How small can the promethium atom be?

The promethium atom has 61 electrons and a fixed nucleus, with H = Σᵢ(−½∇ᵢ² − 61/rᵢ) + W (continuum, nonrelativistic, atomic units), where W sums 1/rᵢⱼ over 1830 pairs. What do bounds on energies prove about ⟨Σrᵢ⟩, ⟨Σrᵢ²⟩ and ⟨Σ1/rᵢ²⟩ in an exact ground state, of energy E?

Bounds are rounded outwards (lower ones down, upper ones up), as are the two percentages that pin ⟨Σ1/rᵢ²⟩. The gap and percentages come from the printed numbers.

The Hartree–Fock determinant [Xe] 4f⁵ 6s² ⁶H° gives E ≤ −9655. So for an observable A and any number t, a lower bound L on H + tA gives, in the ground state, t⟨A⟩ ≥ L − E ≥ L + 9655. Smearing the 61 electrons to Gaussians of width s lowers their repulsion, and their difference from a screening charge (charges q shaped like exp(−r²/a²)) has a positive Coulomb energy. Dropping that square gives Onsager's inequality W ≥ Σᵢu(rᵢ) − D, with u(r) = maxₛ[Σq erf(r/√(a² + s²))/r − 1/(√(2π)s)] and D = ΣΣqq′/√(π(a² + a′²)). That leaves independent electrons, whose lowest levels we add up. At t = 0, (q, a) = (4.1, 0.037), (15.5, 0.14), (24.4, 0.44), (16.5, 1.2) gives D ≤ 3829.15 (the unrounded sum of self-energies near 181, 685, 540, 90.5 and cross terms near 495, 256, 63.6, 924, 239, 355). At a few radii, with one term for each Gaussian and the smeared electron's self-energy last, adding the terms as rounded:

r | best s | u(r) | screened charge 61 − ru
0.01 | 0.018 | 110 + 124 + 63 + 16 − 22 = 291 | 58.1
0.03 | 0.021 | 93 + 122 + 62 + 16 − 19 = 274 | 52.8
0.1 | 0.043 | 40.5 + 103.2 + 61.2 + 15.5 − 9.3 = 211.1 | 39.9
0.3 | 0.10 | 13.7 + 51.0 + 53.1 + 15.1 − 4.0 = 128.9 | 22.3
1 | 0.33 | 4.10 + 15.50 + 24.15 + 12.28 − 1.21 = 54.82 | 6.2
3 | 1.2 | 1.37 + 5.16 + 8.13 + 5.43 − 0.33 = 19.76 | 1.7
10 | 4.4 | 0.409 + 1.548 + 2.437 + 1.647 − 0.091 = 5.950 | 1.5

Lower bounds on the filled levels of −½∇² − 61/r + u are 1s² −1582.93, 2s² −251.44, 2p⁶ −239.67, 3s² −55.03, 3p⁶ −49.63, 3d¹⁰ −39.34, 4s² −10.61, 4p⁶ −8.50, 4d¹⁰ −4.71, 5s² −1.33, 5p⁶ −0.79, 6s² −0.26, 6p⁵ −0.18, so E ≥ −6036.14 − 3829.15 ≥ −9866. That gap, 211 or 2.2% of the upper bound's size, gets divided by t, so t can't be small, while a large t distorts the atom.

The virial theorem puts the kinetic energy at T ≤ 9866. Hardy's inequality gives ⟨Σ1/rᵢ²⟩ ≤ 8T ≤ 78928. Filling oscillator shells, 2 × 1.5 + 6 × 2.5 + 12 × 3.5 + 20 × 4.5 + 21 × 5.5 = 265.5, gives ⟨Σrᵢ²⟩ ≥ 265.5²/2T ≥ 3.5. Filling hydrogenic ones gives ⟨Σ1/rᵢ⟩ ≤ 2√((2/2 + 8/8 + 18/18 + 32/32 + 1/50)T) ≤ 399, so ⟨Σrᵢ⟩ ≥ 61²/399 ≥ 9.3. Adding tA to the one-electron potential, and refitting the screening, gives, around the best t:

A | t | L | ⟨A⟩
Σ1/rᵢ² | −0.02 | −10288 | ≤ 31650
Σ1/rᵢ² | −0.05 | −11117 | ≤ 29240
Σ1/rᵢ² | −0.1 | −13850 | ≤ 41950
Σ1/rᵢ² | 0.03 | −9352 | ≥ 10100
Σ1/rᵢ² | 0.07 | −8813 | ≥ 12028
Σ1/rᵢ² | 0.15 | −8024 | ≥ 10873
Σrᵢ | 30 | −9050 | ≥ 20.1
Σrᵢ | 70 | −8157 | ≥ 21.4
Σrᵢ | 150 | −6595 | ≥ 20.4
Σrᵢ² | 20 | −9501 | ≥ 7.7
Σrᵢ² | 50 | −9138 | ≥ 10.3
Σrᵢ² | 100 | −8659 | ≥ 9.9

With the term 50r², (q, a) = (1.7, 0.024), (5.2, 0.067), (12.8, 0.16), (41.3, 0.43) gives D ≤ 4965.89 and, per electron, the lower bounds 1s² −1552.91, 2s² −222.75, 2p⁶ −210.93, 3s² −27.18, 3p⁶ −21.79, 3d¹⁰ −11.44, 4s² 21.06, 4p⁶ 23.32, 4d¹⁰ 27.31, 4f¹⁴ 31.62, 5s 46.96, so H + tA ≥ −4171.62 − 4965.89 ≥ −9138. Hence ⟨Σrᵢ²⟩ ≥ (−9138 + 9655)/50 ≥ 10.3. Compared with t = 0, this filling has 14 more in 4f, with 1 fewer in 5s, 6 fewer in 5p, 2 fewer in 6s and 5 fewer in 6p.

With the term 70r, (q, a) = (1.7, 0.024), (5.6, 0.067), (14.2, 0.17), (39.5, 0.42) gives D ≤ 5154.45 and, per electron, the lower bounds 1s² −1543.24, 2s² −209.93, 2p⁶ −198.72, 3s² −8.87, 3p⁶ −3.82, 3d¹⁰ 5.62, 4s² 43.69, 4p⁶ 45.84, 4d¹⁰ 49.62, 4f¹⁴ 53.84, 5s 68.93, so H + tA ≥ −3001.81 − 5154.45 ≥ −8157. Hence ⟨Σrᵢ⟩ ≥ (−8157 + 9655)/70 ≥ 21.4.

The term −0.05/r² lowers the effective l of s states to √(¼ − 0.1) − ½ = −0.11. Then (q, a) = (2.6, 0.025), (10.3, 0.096), (20.9, 0.28), (25.3, 0.87) gives D ≤ 3882.05 and, per electron, the lower bounds 1s² −2069.15, 2s² −298.12, 2p⁶ −250.14, 3s² −64.79, 3p⁶ −51.92, 3d¹⁰ −40.35, 4s² −13.40, 4p⁶ −9.51, 4d¹⁰ −5.38, 5s² −2.07, 5p⁶ −1.26, 4f⁷ −0.66, so H + tA ≥ −7233.96 − 3882.05 ≥ −11117. Hence ⟨Σ1/rᵢ²⟩ ≤ (−11117 + 9655)/(−0.05) ≤ 29240.

For comparison, per electron in the determinant's (not canonical) orbitals:

subshell | ⟨1/r²⟩ | ⟨r⟩ | ⟨r²⟩
1s | 7333 | 0.0249 | 0.000827
2s | 797 | 0.106 | 0.0132
2p | 266 | 0.0901 | 0.00984
3s | 169 | 0.275 | 0.0864
3p | 56.2 | 0.265 | 0.0813
3d | 31.9 | 0.236 | 0.0656
4s | 39.6 | 0.625 | 0.440
4p | 12.8 | 0.643 | 0.468
4d | 6.44 | 0.690 | 0.552
4f | 2.58 | 0.918 | 1.08
5s | 6.22 | 1.55 | 2.68
5p | 1.79 | 1.75 | 3.49
6s | 0.422 | 4.95 | 27.7
sum over all 61 | 19108 | 45.4 | 97.7

So ⟨Σ1/rᵢ²⟩, of which 1s supplies 77%, is pinned between 62% and 154% of the determinant's value. The bound on ⟨Σrᵢ⟩ reaches 47% (from T alone, 20%), and that on ⟨Σrᵢ²⟩, of which 6s supplies 57%, reaches 11% (from T alone, 3.6%). Neither gets an upper bound, since for t < 0 the energy is unbounded below.